Contact wells on a line

(a) A particle on the line has H = −d²/dx² − Σgᵢδ(x − xᵢ) (ħ²/2m = 1), with g = (3/2, 2, 1, −1, 3) at the points 0, 1, 2, 3, 4. Enclose the lowest energy E₀.
(b) As in (a), with g = (3/2, 3, 1, −1, 3).

Bounds are rounded outwards (lower ones down, upper ones up). Gaps and percentages come from the rounded numbers as printed.

(a) At fixed values v on the wells, the least ∫(ψ′² + κ²ψ²) is κv·Mv. A stretch of length L adds coth κL to M's diagonal at both ends and −1/sinh κL between them, and a half-line adds 1. So E₀ ≥ −κ² exactly when κM − diag g ≥ 0, and as no off-diagonal entry is positive it is enough that κ(Mv)ᵢ ≥ gᵢvᵢ for one positive v. Rational e^κ makes M rational.

κ = ln 6 gives (coth, 1/sinh) = (37/35, 12/35) for L = 1. With v = (1, 1, 1, 1, 1),
  (12/7) ln 6 ≥ 3/2, as (Mv)₁ = 72/35 − 12/35 = 12/7
  (10/7) ln 6 ≥ 2, as (Mv)₂ = −12/35 + 74/35 − 12/35 = 10/7
  (10/7) ln 6 ≥ 1, as (Mv)₃ = −12/35 + 74/35 − 12/35 = 10/7
  (10/7) ln 6 ≥ −1, as (Mv)₄ = −12/35 + 74/35 − 12/35 = 10/7
  (12/7) ln 6 ≥ 3, as (Mv)₅ = −12/35 + 72/35 = 12/7
so E₀ ≥ −ln²6 > −3.211.

κ = ln(9/2) gives (coth, 1/sinh) = (85/77, 36/77) for L = 1. With v = (1, 2, 2, 4, 20),
  (90/77) ln(9/2) ≥ 3/2, as (Mv)₁ = 162/77 − 72/77 = 90/77
  (232/77) ln(9/2) ≥ 4, as (Mv)₂ = −36/77 + 340/77 − 72/77 = 232/77
  (124/77) ln(9/2) ≥ 2, as (Mv)₃ = −72/77 + 340/77 − 144/77 = 124/77
  −(16/11) ln(9/2) ≥ −4, as (Mv)₄ = −72/77 + 680/77 − 720/77 = −16/11
  (3096/77) ln(9/2) ≥ 60, as (Mv)₅ = −144/77 + 3240/77 = 3096/77
so E₀ ≥ −ln²(9/2) > −2.263.

κ = ln 4 gives (coth, 1/sinh) = (17/15, 8/15) for L = 1. Then v = (0, 0, 0, 0, 1) has Mv = (0, 0, 0, −8/15, 32/15), and κv·Mv = (32/15) ln 4 < 3 = Σgv². So E₀ ≤ −ln²4 < −1.921.

So −2.263 ≤ E₀ ≤ −1.921, a gap of 16% of |E₀|. Numerically (uncertified) E₀ ≈ −2.1973. On the same scale the lower bounds −3.211 and −2.263 miss it by 46% and 3.0%, and the upper by 13%.

(b) κ = ln 8 gives (coth, 1/sinh) = (65/63, 16/63) for L = 1. With v = (1, 1, 1, 1, 1),
  (16/9) ln 8 ≥ 3/2, as (Mv)₁ = 128/63 − 16/63 = 16/9
  (14/9) ln 8 ≥ 3, as (Mv)₂ = −16/63 + 130/63 − 16/63 = 14/9
  (14/9) ln 8 ≥ 1, as (Mv)₃ = −16/63 + 130/63 − 16/63 = 14/9
  (14/9) ln 8 ≥ −1, as (Mv)₄ = −16/63 + 130/63 − 16/63 = 14/9
  (16/9) ln 8 ≥ 3, as (Mv)₅ = −16/63 + 128/63 = 16/9
so E₀ ≥ −ln²8 > −4.325.

κ = ln 5 gives (coth, 1/sinh) = (13/12, 5/12) for L = 1. With v = (4, 10, 3, 1, 2),
  (25/6) ln 5 ≥ 6, as (Mv)₁ = 25/3 − 25/6 = 25/6
  (75/4) ln 5 ≥ 30, as (Mv)₂ = −5/3 + 65/3 − 5/4 = 75/4
  (23/12) ln 5 ≥ 3, as (Mv)₃ = −25/6 + 13/2 − 5/12 = 23/12
  (1/12) ln 5 ≥ −1, as (Mv)₄ = −5/4 + 13/6 − 5/6 = 1/12
  (15/4) ln 5 ≥ 6, as (Mv)₅ = −5/12 + 25/6 = 15/4
so E₀ ≥ −ln²5 > −2.591.

κ = ln(9/2) gives (coth, 1/sinh) = (85/77, 36/77) for L = 1. Then v = (1, 2, 1, 0, 0) has Mv = (90/77, 268/77, 14/11, −36/77, 0), and κv·Mv = (90/77 + 536/77 + 14/11) ln(9/2) < 3/2 + 12 + 1 = Σgv². So E₀ ≤ −ln²(9/2) < −2.262.

So −2.591 ≤ E₀ ≤ −2.262, a gap of 13% of |E₀|. Numerically (uncertified) E₀ ≈ −2.5211. On the same scale the lower bounds −4.325 and −2.591 miss it by 72% and 2.8%, and the upper by 10%.